Traces of powers of H for five Pauli strings on three qubits

Each site has a spin ½ with Pauli matrices X, Y, Z, and a string is a product of these. From symmetries and four moments of the spectrum, bound the lowest eigenvalue E₀ of
  (a) H = −2Z₂ + X₃ − X₂Z₃ − X₁Y₂X₃ − Z₁X₂Z₃
  (b) H = 3Z₂ + X₃ − 3X₂Z₃ − X₁Y₂X₃ − 3Z₁X₂Z₃
  (c) H = −3Z₂ − X₃ + X₂Z₃ + 3X₁Y₂X₃ − 2Z₁X₂Z₃

Bounds are rounded outwards (lower ones down, upper ones up). Percentages come from the rounded numbers as printed.

(a) Let τ be the trace divided by 8, which picks out the constant term. Then τ(H) = 0 and τ(H²) = 4 + 1 + 1 + 1 + 1 = 8. The commuting pairs give
  2(−2Z₂)(X₃) = −4Z₂X₃
  2(X₃)(−X₁Y₂X₃) = −2X₁Y₂
  2(−X₂Z₃)(−X₁Y₂X₃) = −2X₁Z₂Y₃
  2(−X₂Z₃)(−Z₁X₂Z₃) = 2Z₁
so H² = 8 − 4Z₂X₃ − 2X₁Y₂ − 2X₁Z₂Y₃ + 2Z₁. Pairing equal strings, τ(H³) = 0 and τ(H⁴) = 8² + 4² + 2² + 2² + 2² = 92.

By Samuelson's inequality, a value taken by a fraction w of a list is within √(variance·(1/w − 1)) of its mean. With w = 1/8, E₀ ≥ −√(8·7) = −2√14 ≥ −7.4834.

The string Y₂Z₃ anticommutes with every term, so −E₀ is a level of equal multiplicity, and E₀² fills at least 1/4 of the spectrum of H². For H², the variance is τ(H⁴) − τ(H²)². Here the mean is 8 and the variance is 92 − 64 = 28. So E₀² ≤ 8 + √(28·3) = 8 + 2√21, and E₀ ≥ −4.1431.

The best mixed state proportional to (H − b)² has as its energy the lower root of τ(H²)x² − τ(H³)x − τ(H²)². From 8x² − 64 = 0, E₀ ≤ −2√2 ≤ −2.8284. To do better, take the state (unnormalized, with Z = 1 on ↑):
  6|↑↑↑⟩ − 6|↑↑↓⟩ + 2|↑↓↑⟩ + 2|↑↓↓⟩ − i|↓↑↑⟩ − i|↓↑↓⟩ − i|↓↓↑⟩ + i|↓↓↓⟩ on sites 1, 2 and 3, with ⟨Z₂⟩ = 16/21, ⟨X₃⟩ = −16/21, ⟨X₂Z₃⟩ = 13/21, ⟨X₁Y₂X₃⟩ = 8/21, ⟨Z₁X₂Z₃⟩ = 11/21
This gives ⟨H⟩ = −2·(16/21) − 16/21 − 13/21 − 8/21 − 11/21 = −80/21 ≤ −3.8095.

Hence −4.1431 ≤ E₀ ≤ −3.8095, a gap of 8.8% of the trial energy's depth below the spectrum's mean (at 0). Numerically (uncertified) E₀ ≈ −3.8253, so the lower bound has 95% of the slack.

(b) Here τ(H²) = 9 + 1 + 9 + 1 + 9 = 29. The commuting pairs give
  2(3Z₂)(X₃) = 6Z₂X₃
  2(X₃)(−X₁Y₂X₃) = −2X₁Y₂
  2(−3X₂Z₃)(−X₁Y₂X₃) = −6X₁Z₂Y₃
  2(−3X₂Z₃)(−3Z₁X₂Z₃) = 18Z₁
so H² = 29 + 6Z₂X₃ − 2X₁Y₂ − 6X₁Z₂Y₃ + 18Z₁. Pairing equal strings, τ(H³) = 0 and τ(H⁴) = 29² + 6² + 2² + 6² + 18² = 1241.

With w = 1/8, E₀ ≥ −√(29·7) = −√203 ≥ −14.2479.

The string Y₂Z₃ anticommutes with every term, so E₀² fills at least 1/4 of the spectrum of H². Here the mean is 29 and the variance is 1241 − 841 = 400. So E₀² ≤ 29 + √(400·3) = 29 + 20√3, and E₀ ≥ −7.9776.

From 29x² − 841 = 0, E₀ ≤ −√29 ≤ −5.3851. To do better, take the state:
  |↑↑↑⟩ + |↑↑↓⟩ + 2|↑↓↑⟩ − 2|↑↓↓⟩ on sites 1, 2 and 3, with ⟨Z₂⟩ = ⟨X₃⟩ = −3/5, ⟨X₂Z₃⟩ = ⟨Z₁X₂Z₃⟩ = 4/5, ⟨X₁Y₂X₃⟩ = 0
This gives ⟨H⟩ = 3·(−3/5) − 3/5 − 3·(4/5) − 3·(4/5) = −36/5 = −7.2.

Hence −7.9776 ≤ E₀ ≤ −7.2, a gap of 11% of the trial energy's depth below the spectrum's mean (at 0). Numerically E₀ ≈ −7.3362, so the lower bound has 82% of the slack.

(c) Here τ(H²) = 9 + 1 + 1 + 9 + 4 = 24. The commuting pairs give
  2(−3Z₂)(−X₃) = 6Z₂X₃
  2(−X₃)(3X₁Y₂X₃) = −6X₁Y₂
  2(X₂Z₃)(3X₁Y₂X₃) = −6X₁Z₂Y₃
  2(X₂Z₃)(−2Z₁X₂Z₃) = −4Z₁
so H² = 24 + 6Z₂X₃ − 6X₁Y₂ − 6X₁Z₂Y₃ − 4Z₁. Pairing equal strings, τ(H³) = 0 and τ(H⁴) = 24² + 6² + 6² + 6² + 4² = 700.

With w = 1/8, E₀ ≥ −√(24·7) = −2√42 ≥ −12.9615.

The string Y₂Z₃ anticommutes with every term, so E₀² fills at least 1/4 of the spectrum of H². Here the mean is 24 and the variance is 700 − 576 = 124. So E₀² ≤ 24 + √(124·3) = 24 + 2√93, and E₀ ≥ −6.5794.

From 24x² − 576 = 0, E₀ ≤ −2√6 ≤ −4.8989. To do better, take the state:
  i|↑↑↑⟩ − i|↑↑↓⟩ − 2i|↑↓↑⟩ − 2i|↑↓↓⟩ + 6|↓↑↑⟩ + 6|↓↑↓⟩ − 2|↓↓↑⟩ + 2|↓↓↓⟩ on sites 1, 2 and 3, with ⟨Z₂⟩ = 29/45, ⟨X₃⟩ = 7/9, ⟨X₂Z₃⟩ = ⟨X₁Y₂X₃⟩ = −28/45, ⟨Z₁X₂Z₃⟩ = 4/9
This gives ⟨H⟩ = −3·(29/45) − 7/9 − 28/45 + 3·(−28/45) − 2·(4/9) = −274/45 ≤ −6.0888.

Hence −6.5794 ≤ E₀ ≤ −6.0888, a gap of 8.1% of the trial energy's depth below the spectrum's mean (at 0). Numerically E₀ ≈ −6.0922, so the lower bound has over 99% of the slack.